A two-dimensional exciton near a dielectric interface

At the distance d = 0.5 begins a medium with 3 times the permittivity, so v = 1/r − 0.5/√(r² + 1). In excitonic units the relative motion in the continuum plane has H = −½∇² + V, with V = −v. Enclose E, the lowest level with angular momentum m = 2.

Bounds are rounded outwards (lower ones down, upper ones up), and coefficients so as to raise the parabola. Gaps and percentages come from the printed numbers.

On radial functions, with measure r dr, H = −½(d²/dr² + (1/r)d/dr) + 2/r² + V. Near 0, v ≈ 1/r − 0.5, and far out v ≈ 0.5/r + 0.25/r³. Since V ≥ −1/r, the Coulomb level with no nodes, n = 5/2, gives E ≥ −1²/(2·2.5²) = −2/25. V is concave in r², so it lies below the parabola −0.04177 + 0.00004307r² that touches at r = 18. Its frequency is ω = √0.00008614, so E ≤ −0.04177 + 3ω ≤ −0.01392.

The positive function ψ = r² (r + 0.35)^(−0.1155) exp(−0.2r) has
  Hψ/ψ = V − 0.02 + 1.325/r − 0.8481/(r + 0.35) − 0.064420125/(r + 0.35)².
Interval arithmetic shows that this exceeds −0.0207 everywhere, so by Barta's theorem E does too.
Some values, each from the unrounded v:
r | r·v | V | parabola | Hψ/ψ
0.4 | 0.814 | −2.04 | −0.0418 | 0.0114
1 | 0.646 | −0.646 | −0.0417 | −0.00502
4 | 0.515 | −0.129 | −0.0411 | −0.0159
7 | 0.505 | −0.0721 | −0.0397 | −0.0194
10 | 0.502 | −0.0502 | −0.0375 | −0.0203
20 | 0.501 | −0.0250 | −0.0245 | −0.0206
40 | 0.500 | −0.0125 | 0.0271 | −0.0204
70 | 0.500 | −0.00714 | 0.169 | −0.0203

Temple's E ≥ ⟨H⟩ − variance/(ρ − ⟨H⟩) needs a floor ρ under all but one level of m = 2. Counting nodes in a staircase below V gives ρ = −0.0106. The trial φ = r² (1 − 0.25r)exp(−0.15r) has Hφ = r² (0.1075 + 0.0028125r)exp(−0.15r) + (V + 1/r)φ, so ⟨H⟩ ≈ 0.00536 − 0.02011 = −0.01475, the first term being kinetic, with variance 2.74e-5. Subtracting 2.74e-5/0.00415 gives E ≥ −0.0214.

Lehmann's and Ritz's bounds from r² (1 + (α − 0.4)r)exp(−αr), with a geometric sequence of α chosen afresh in each row. The moments (uncertified) are Ritz's, and the variance is that of the mixture with the highest Temple bound. Gaps are relative to the binding at the best upper bound.
functions | first α | ratio | ⟨r⟩ | ⟨v⟩ | variance | lower | upper | gap/binding | seconds, given the α
1 | 0.15 | – | 28.0 | 0.0201 | 2.7e-5 | −0.0214 | −0.0147 | 0.33 | 0.007
2 | 0.33 | 1.2 | 13.1 | 0.0446 | 1.3e-5 | −0.0213 | −0.0198 | 0.074 | 0.009
3 | 0.28 | 1.5 | 14.2 | 0.0421 | 9.3e-7 | −0.020295 | −0.020211 | 0.0041 | 0.01
5 | 0.2 | 1.5 | 14.8 | 0.0411 | 3.3e-7 | −0.020288 | −0.020264 | 0.0012 | 0.01
8 | 0.2 | 1.3 | 14.8 | 0.0411 | 6.4e-9 | −0.02026613 | −0.02026601 | 5.9e-6 | 0.02
12 | 0.2 | 1.2 | 14.8 | 0.0411 | 6.6e-11 | −0.0202660469 | −0.0202660406 | 3.1e-7 | 0.03

So −0.0202660469 ≤ E ≤ −0.0202660406. Half of the variance comes from r < 9.5 with one function, and from r < 1.2 with 12. Relative to the binding energy, the earlier lower bounds fall short of the best upper one by 295% (Coulomb) and 2.1% (Barta).

Varying d:
d | parabola | lower | upper
0.175 | −0.01388 | −0.020033 | −0.020032
0.35 | −0.01389 | −0.020132 | −0.020130
0.5 | −0.01392 | −0.020267 | −0.020266
0.7 | −0.01396 | −0.020523 | −0.020522
1.4 | −0.01422 | −0.022132 | −0.022130